Ground-space overlaps and the gap of a 4-state chain with a matrix-product ground state

On an infinite chain with the states |0⟩, |1⟩, |2⟩, |3⟩, Ω has amplitudes ⋯A(s₁)A(s₂)⋯, where
A(0) = [[1,0], [0,−1]]
A(1) = [[1,1], [1,0]]
A(2) = [[1,0], [1,0]]
A(3) = [[1,1], [−1,2]]
In H = Σhᵢ, each h projects 2 adjacent sites on the kernel of their density matrix in Ω. Bound the bulk gap Δ.

All bounds are rounded outwards (lower ones down, upper ones up). Percentages come from the printed bounds.

The entries of A(s₁)A(s₂) give the 2-site states that occur in Ω:
(1,1): |00⟩ + |01⟩ + |02⟩ + |03⟩ + |10⟩ + 2|11⟩ + 2|12⟩ + |20⟩ + |21⟩ + |22⟩ + |23⟩ + |30⟩ + 2|31⟩ + 2|32⟩
(1,2): |01⟩ + |03⟩ − |10⟩ + |11⟩ + 3|13⟩ + |21⟩ + |23⟩ − |30⟩ + |31⟩ + 3|33⟩
(2,1): −|01⟩ − |02⟩ + |03⟩ + |10⟩ + |11⟩ + |12⟩ + |13⟩ + |20⟩ + |21⟩ + |22⟩ + |23⟩ − |30⟩ + |31⟩ + |32⟩ − 3|33⟩
(2,2): |00⟩ − 2|03⟩ + |11⟩ + |13⟩ + |21⟩ + |23⟩ − 2|30⟩ − |31⟩ + 3|33⟩
They span 4 of 16 dimensions. Products of length 1 span all 2×2 matrices and 2 sites have exactly 4 zero-energy states. So on any longer stretch those differ only by their end indices, and Ω is the infinite chain's only one.

Lower bounds. Let εₘ be the least nonzero level of m consecutive terms with open ends. Terms more than 1 apart commute, so their products are ≥ 0, and ‖h‖ ≤ 1. Squaring the block and adding its translates, as Knabe did, then gives Δ ≥ (mεₘ − 1)/(m − 1), which no length below makes positive. Gosset and Mozgunov's weights j(m + 1 − j) on the terms give (25/21)(ε₄ − 1/5) at m = 4. A semidefinite program also finds a γ for which H² − γH splits into positive m-term pieces and positive distant products, so Δ ≥ γ.
m | largest matrix | εₘ ≥ | Gosset–Mozgunov | unknowns in the program | γ | seconds
2 | 64 | 0.2556 | none | 78 | 0.176 | 0.06
3 | 256 | 0.2142 | none | 1830 | 0.208 | 5
4 | 1024 | 0.2105 | 1/80 | – | not run | 1

The transfer map E(X) = ΣA(s)XA(s)ᵀ is [[4,2,2,2], [1,1,0,2], [1,0,1,2], [3,−2,−2,5]] on X₁₁,X₁₂,X₂₁,X₂₂. From (x − 1)(x − 7)(x² − 3x + 6) = 0 its top eigenvalue is λ = 7, with left eigenvector L = diag(1, 1) and right R = [[10,4], [4,7]]. The next in modulus is 2.449e^(±0.29πi), so the correlation length is 0.952.

Inner products of n-site ground states are entries of Eⁿ:
E²: [[26,6,6,26], [11,−1,−2,14], [11,−2,−1,14], [23,−6,−6,23]]
E³: [[194,6,6,206], [83,−7,−8,86], [83,−8,−7,86], [149,−6,−6,137]]
E⁴: [[1406,−18,−18,1442], [575,−13,−14,566], [575,−14,−13,566], [995,18,18,959]]
E⁵: [[9914,−90,−90,9950], [3971,5,4,3926], [3971,4,5,3926], [6893,90,90,6857]]
They fix δ = ‖G_XY G_YZ − G_XYZ‖, where G projects on the zero-energy states of adjacent stretches X, Y, Z. Following Fannes, Nachtergaele and Werner, cover the chain by blocks XY of m terms, s = |X| = |Z| sites apart. Each is at least εₘ(1 − G), and those projectors add up to an operator with gap at least 1 − 2δ. Averaging over the s placements gives Δ ≥ (s/m)εₘ(1 − 2δ):
2+1+2 sites: δ ≤ 0.674, no bound
2+2+2 sites: δ ≤ 0.266, Δ ≥ (2/3)·0.2142·0.468 ≥ 0.0668
3+2+3 sites: δ ≤ 0.263, Δ ≥ (3/4)·0.2105·0.474 ≥ 0.0748
Nachtergaele's martingale method instead sorts an excitation by the leftmost site Z at which it leaves the ground space. If YZ has n sites and m terms, X is infinite and δ√n < 1, then Δ ≥ εₘ(1 − δ√n)²/m:
∞+2+1 sites: δ ≤ 0.289, δ√3 ≤ 0.501, Δ ≥ 0.2556·0.499²/2 ≥ 0.0318
∞+3+1 sites: δ ≤ 0.0683, δ√4 ≤ 0.137, Δ ≥ 0.2142·0.863²/3 ≥ 0.0531
∞+4+1 sites: δ ≤ 0.0254, δ√5 ≤ 0.057, Δ ≥ 0.2105·0.943²/4 ≥ 0.0467

One site has density matrix [[17,10,6,4], [10,35,24,23], [6,24,20,12], [4,23,12,47]]/119. A single mode Σₓe^(ikx)(Oₓ − ⟨O⟩)Ω is orthogonal to Ω, so Δ is at most its energy f/S, where f and S are the Fourier sums over all x of ⟨O₀†HOₓ⟩ and of the connected Cₓ = ⟨O₀†Oₓ⟩. Cₓ and S come from unrounded values. The 9 best distinct bounds from the |s⟩⟨t|, with k the best multiple of π/2 or π/3 for each O:
O | ⟨O⟩ | C₀, C₁, C₂ | f | k | S | Δ ≤
|0⟩⟨2| | 6/119 | 0.166, −36/14161, 0.00295 | 0.2330 − 0.04147 cos k | 0 | 0.1675 | 1.15
|0⟩⟨3| | 4/119 | 0.394, 0.0241, −0.00988 | 0.5342 − 0.0007995 cos k | π/3 | 0.4447 | 1.21
|1⟩⟨2| | 24/119 | 0.127, 0.00975, 0.0101 | 0.2008 − 0.002036 cos k | 0 | 0.1732 | 1.15
|1⟩⟨3| | 23/119 | 0.358, 41/2023, −0.0108 | 0.509 − 0.00323 cos k | π/3 | 0.404 | 1.26
|2⟩⟨2| | 20/119 | 0.140, −60/14161, 0.00605 | 0.2185 − 0.02628 cos k | 0 | 0.1503 | 1.28
|3⟩⟨0| | 4/119 | 0.142, 0.0241, −0.00988 | 0.1193 + 0.01246 cos k | π/3 | 0.1926 | 0.652
|3⟩⟨1| | 23/119 | 0.257, 41/2023, −0.0108 | 0.2497 − 0.006771 cos k | π/3 | 0.3031 | 0.813
|3⟩⟨2| | 12/119 | 0.158, 0.0403, 0.00218 | 0.1286 + 0.02718 cos k | 0 | 0.2384 | 0.654
|3⟩⟨3| | 47/119 | 0.239, 0.0169, 0.00916 | 0.308 − 0.0387 cos k | 0 | 0.293 | 0.920
Optimizing a plane wave of one tensor that replaces the A's on 1, 2, 3, 4 sites (12, 48, 192, 768 parameters, 5 s) gives Δ ≤ 0.223, 0.221, 0.221, 0.221 at k = 11π/48.

So 0.208 ≤ Δ ≤ 0.221, a width of 5.9% of the upper bound. Overlapping blocks reach 34% of the upper bound, and the martingale method 24%.